Slowest relaxation of collisions that conserve two charges

N particles react by
A + C ⇌ 2B, k = 1 forward, 1 back
A + E ⇌ B + D, k = 2 forward, 1 back
A + F ⇌ B + E, k = 1 forward, 2 back
A + F ⇌ C + D, k = 1 forward, 1 back
B + E ⇌ C + D, k = 2 forward, 1 back
B + F ⇌ C + E, k = 1 forward, 2 back
D + F ⇌ 2E, k = 2 forward, 8 back
at rates k·nn′/N, or k·n(n − 1)/N for like reactants. Bound the master equation's least nonzero decay rate Δ, over all compositions, as N → ∞.

All bounds are rounded outwards (lower ones down, upper ones up). The percentage width comes from the printed bounds.

Write dp/dt = −Hp/N. Detailed balance holds at A:B:C:D:E:F = 1:1:1:2:1:2, so H is similar to a sum of positive terms hᵢⱼ, one for each pair of particles. It conserves n(B) + 2n(C) − 2n(D) − n(E) and n(B) + 2n(C) − n(D) + n(F). Two particles: H = [[1,−2], [−1,2]] on AC,BB; H = [[2,−1], [−2,1]] on AE,BD; H = [[2,−2,−1], [−1,4,−1], [−1,−2,2]] on AF,BE,CD; H = [[1,−2], [−1,2]] on BF,CE; H = [[2,−16], [−2,16]] on DF,EE; and H = 0 on any other pair. So a pair term has norm 18.

Upper bounds. The fractions obey a′ = −ac − 2ae − 2af + b² + bd + 2be + cd, b′ = 2ac + 2ae + af − 2b² − bd − 4be − bf + cd + 2ce, c′ = −ac + af + b² + 2be + bf − 2cd − 2ce, d′ = 2ae + af − bd + 2be − 2cd − 2df + 8e², e′ = −2ae + af + bd − 4be + bf + cd − 2ce + 4df − 16e², f′ = −2af + 2be − bf + cd + 2ce − 2df + 8e². Near an equilibrium, linear observables are eigenfunctions up to an error of order 1/√N, so each nonzero eigenvalue x of the linearized dynamics is at least Δ. Among the species present, its matrix is minus the Jacobian. For absent species it is instead minus the rate matrix of one such particle in that background, which counts as lost when a reaction leaves two of them. A search for equilibria with low x gave these examples. By composition A:B:C:D:E:F,
1:0:0:0:0:0 has [[0,0,0,0,0,0], [0,0,0,0,0,0], [0,0,1,0,0,0], [0,0,0,0,0,0], [0,0,0,0,2,0], [0,0,0,0,0,2]], x³(x − 1)(x − 2)² = 0, so Δ ≤ 1.
0:0:1:0:0:0 has [[1,0,0,0,0,0], [0,0,0,0,0,0], [0,0,0,0,0,0], [0,0,0,2,0,0], [0,0,0,0,2,0], [0,0,0,0,0,0]], x³(x − 1)(x − 2)² = 0, so Δ ≤ 1.
0:0:0:1:0:0 has [[0,0,0,0,0,0], [0,1,0,0,0,0], [0,0,2,0,0,0], [0,0,0,0,0,0], [0,0,0,0,0,0], [0,0,0,0,0,2]], x³(x − 1)(x − 2)² = 0, so Δ ≤ 1.
0:0:0:0:0:1 has [[2,0,0,0,0,0], [0,1,0,0,0,0], [0,0,0,0,0,0], [0,0,0,2,0,0], [0,0,0,0,0,0], [0,0,0,0,0,0]], x³(x − 1)(x − 2)² = 0, so Δ ≤ 1.
3:0:0:1:0:0 has [[0,0,0,0,0,0], [0,1,0,0,−6,0], [0,0,5,0,0,−3], [0,0,0,0,0,0], [0,−1,0,0,6,0], [0,0,−1,0,0,8]]/4, x³(4x − 7)(16x² − 52x + 37) = 0, so Δ ≤ (13 − √21)/8 ≤ 1.053.
0:0:3:0:0:1 has [[5,0,0,−3,0,0], [0,1,0,0,−6,0], [0,0,0,0,0,0], [−1,0,0,8,0,0], [0,−1,0,0,6,0], [0,0,0,0,0,0]]/4, x³(4x − 7)(16x² − 52x + 37) = 0, so Δ ≤ (13 − √21)/8 ≤ 1.053.

Lower bounds. H² sums products of pair terms that coincide (≥ 0), share one particle (T) or are disjoint (R ≥ 0). If T + tR ≥ κH for n particles and some fixed t, averaging over the n-subsets of N particles gives T + tR(n − 3)/(N − 3) ≥ κH(N − 2)/(n − 2). For large N the left side is at most H², so Δ ≥ κ/(n − 2). For n = 3, κ is the least generalized eigenvalue away from the zero mode. On the classes of connected states on which H acts, leaving out repeated spectra:
AAC,ABB: H = [[2,−2], [−2,2]], T = [[2,−2], [−2,2]], κ = 1
AAE,ABD: H = [[4,−1], [−4,1]], T = [[8,−2], [−8,2]], κ = 2
AAF,ABE,ACD,BBD: H = [[4,−2,−1,0], [−2,6,−1,−2], [−2,−2,3,−2], [0,−2,−1,4]], T = [[8,−8,−3,6], [−8,20,0,−12], [−6,0,5,−4], [6,−12,−2,10]], 8κ³ − 51κ² + 81κ − 30 = 0, κ = 0.5361
ABC,BBB: H = [[1,−6], [−1,6]], T = [[4,−24], [−4,24]], κ = 4
ABF,ACE,BBE,BCD: H = [[3,−2,−4,−1], [−1,5,−2,−1], [−1,−1,10,−1], [−1,−2,−4,3]], T = [[6,−4,−24,2], [−2,16,−16,−2], [−6,−8,64,−6], [2,−4,−24,6]], (κ − 1)(3κ² − 28κ + 56) = 0, κ = 1
ADF,AEE,BDE,CDD: H = [[4,−16,−2,−2], [−2,20,−1,0], [−1,−4,5,−2], [−1,0,−2,4]], T = [[9,−88,12,−8], [−11,136,−18,6], [6,−72,12,−6], [−4,24,−6,8]], 19κ³ − 184κ² + 304κ − 78 = 0, κ = 0.3145
AEF,BDF,BEE,CDE: H = [[4,−1,−4,−1], [−2,4,−16,−2], [−1,−2,24,−1], [−1,−1,−4,4]], T = [[10,4,−72,0], [8,10,−144,8], [−18,−18,288,−18], [0,4,−72,10]], (κ − 2)(4κ² − 51κ + 18) = 0, κ = (51 − 3√257)/8
DEF,EEE: H = [[2,−48], [−2,48]], T = [[64,−1536], [−64,1536]], κ = 32
So Δ ≥ 0.314.
For n = 4, t = 1, κ is the least generalized eigenvalue away from the zero mode. On the worst classes of connected states on which H acts, leaving out repeated spectra:
AAAC,AABB: H = [[3,−2], [−3,2]], T + R = [[6,−4], [−6,4]], κ = 2
AAAF,AABE,AACD,ABBD: H = [[6,−2,−1,0], [−3,8,−1,−2], [−3,−2,4,−2], [0,−4,−2,4]], T + R = [[24,−16,−6,6], [−24,48,0,−16], [−18,0,12,−6], [18,−32,−6,16]], 5κ³ − 58κ² + 188κ − 168 = 0, κ = 1.492
AADF,AAEE,ABDE,ACDD,BBDD: H = [[6,−16,−2,−2,0], [−2,24,−1,0,0], [−2,−8,7,−2,−4], [−2,0,−2,5,−2], [0,0,−2,−1,6]], T + R = [[26,−176,4,−14,12], [−22,304,−24,6,4], [4,−192,44,−6,−36], [−14,48,−6,18,−8], [6,16,−18,−4,28]], 8κ⁴ − 189κ³ + 1326κ² − 3262κ + 2152 = 0, κ = 1.031
the 8 states connected to AAFF: (κ − 3)(κ − 8)(275κ⁵ − 14744κ⁴ + 269656κ³ − 2071706κ² + 6684296κ − 7009344) = 0, κ = 1.998
ADDF,ADEE,BDDE,CDDD: H = [[6,−16,−2,−3], [−4,20,−2,0], [−1,−4,6,−3], [−1,0,−2,6]], T + R = [[26,−120,24,−24], [−30,172,−38,18], [12,−76,26,−18], [−8,24,−12,24]], 23κ³ − 333κ² + 1140κ − 936 = 0, κ = 1.218
ADEF,AEEE,BDDF,BDEE,CDDE: H = [[6,−48,−2,−4,−2], [−2,54,0,−1,0], [−2,0,7,−16,−2], [−1,−6,−4,25,−2], [−1,0,−1,−4,6]], T + R = [[93,−1992,−2,−16,−8], [−83,2136,8,−68,6], [−2,192,38,−208,16], [−4,−408,−52,376,−42], [−4,72,8,−84,28]], 553κ⁴ − 33246κ³ + 496840κ² − 2026080κ + 2342200 = 0, κ = 2.050
So Δ ≥ 0.515.

Lower bounds on Δ as n grows. Knabe's version uses only the n-particle gap ε and the pair term's norm, and the other columns are κ/(n − 2):
n | largest matrix | gap ε of H ≥ | Knabe (ε − 18)/(n − 2) | t = 0 | t = 1 | t = 100 | seconds
3 | 4 | 4 | none | 0.314 | 0.314 | 0.314 | 0.1
4 | 8 | 5 | none | 0.515 | 0.515 | 0.515 | 0.2
5 | 10 | 6 | none | 0.598 | 0.598 | 0.599 | 0.4
7 | 20 | 8 | none | 0.714 | 0.718 | 0.724 | 0.7
10 | 47 | 11 | none | 0.807 | 0.818 | 0.829 | 2

So 0.829 ≤ Δ ≤ 1, a width of 17% of the upper bound. A worst state (uncertified) at n = 10, t = 100 has mean composition 31:8:1:55:1:4%, against 0:0:0:100:0:0% for the nearest tied best equilibrium above.